Sturm sequences for two spins 2 in opposite fields

Two spins 2 with total Sᶻ = 0 have H = JS₁ᶻS₂ᶻ + b(S₁ᶻ − S₂ᶻ) + g(S₁⁺S₂⁻ + h.c.). Enclose the two lowest levels E₀ and E₁ for
  (a) J = 1, b = 2, g = 2
  (b) J = −1, b = −3, g = 1
  (c) J = −1, b = 4, g = 2
  (d) J = −2, b = 1, g = 1

Bounds are rounded outwards (lower ones down, upper ones up). Percentages come from the rounded numbers as printed, and are rounded up.

(a) In the states with S₁ᶻ = k − 2, for k = 0 to 4, H is tridiagonal, and the squared element from k to k + 1 is cₖ = g²(k + 1)²(4 − k)². The diagonal is d = (−12, −5, 0, 3, 4), and c = (64, 144, 144, 64). With √c ≤ (8, 12, 12, 8), Gershgorin gives E₀ ≥ −25. Gaussian elimination writes H − E as a sum of squares, weighted by the pivots q₀ = d₀ − E and qₖ₊₁ = dₖ₊₁ − E − cₖ/qₖ. By Sylvester's law of inertia, as many are negative as there are levels below E. They are exact fractions, shown rounded:
E | pivots (rounded) | levels below E
−21.5 | 9.50, 9.76, 6.75, 3.17, 5.30 | 0
−21.4 | 9.40, 9.59, 6.39, 1.85, −9.14 | 1
−12.3 | 0.30, −206.03, 13.00, 4.22, 1.14 | 1
−12.2 | 0.20, −312.80, 12.66, 3.83, −0.53 | 2
So −21.5 < E₀ < −21.4 and −12.3 < E₁ < −12.2. E₁ − E₀ is 9.2 to within 1.1%.

(b) The diagonal is d = (16, 7, 0, −5, −8), and c = (16, 36, 36, 16). With √c ≤ (4, 6, 6, 4), Gershgorin gives E₀ ≥ −15.
E | pivots (rounded) | levels below E
−12.3 | 28.30, 18.73, 10.38, 3.83, 0.12 | 0
−12.2 | 28.20, 18.63, 10.27, 3.69, −0.13 | 1
−6.3 | 22.30, 12.58, 3.44, −9.17, 0.05 | 1
−6.2 | 22.20, 12.48, 3.32, −9.66, −0.14 | 2
So −12.3 < E₀ < −12.2 and −6.3 < E₁ < −6.2. E₁ − E₀ is 6 to within 1.7%.

(c) The diagonal is d = (−12, −7, 0, 9, 20), and c = (64, 144, 144, 64). With √c ≤ (8, 12, 12, 8), Gershgorin gives E₀ ≥ −27.
E | pivots (rounded) | levels below E
−22 | 10.00, 8.60, 5.26, 3.60, 24.23 | 0
−21.9 | 9.90, 8.44, 4.83, 1.08, −17.35 | 1
−10.8 | −1.20, 57.13, 8.28, 2.41, 4.22 | 1
−10.7 | −1.30, 52.93, 7.98, 1.65, −8.00 | 2
So −22 < E₀ < −21.9 and −10.8 < E₁ < −10.7. E₁ − E₀ is 11.2 to within 0.9%.

(d) The diagonal is d = (4, 0, 0, 4, 12), and c = (16, 36, 36, 16). With √c ≤ (4, 6, 6, 4), Gershgorin gives E₀ ≥ −12.
E | pivots (rounded) | levels below E
−8.3 | 12.30, 7.00, 3.16, 0.90, 2.43 | 0
−8.2 | 12.20, 6.89, 2.97, 0.09, −148.66 | 1
−0.5 | 4.50, −3.06, 12.28, 1.57, 2.30 | 1
−0.4 | 4.40, −3.24, 11.52, 1.28, −0.14 | 2
So −8.3 < E₀ < −8.2 and −0.5 < E₁ < −0.4. E₁ − E₀ is 7.8 to within 1.3%.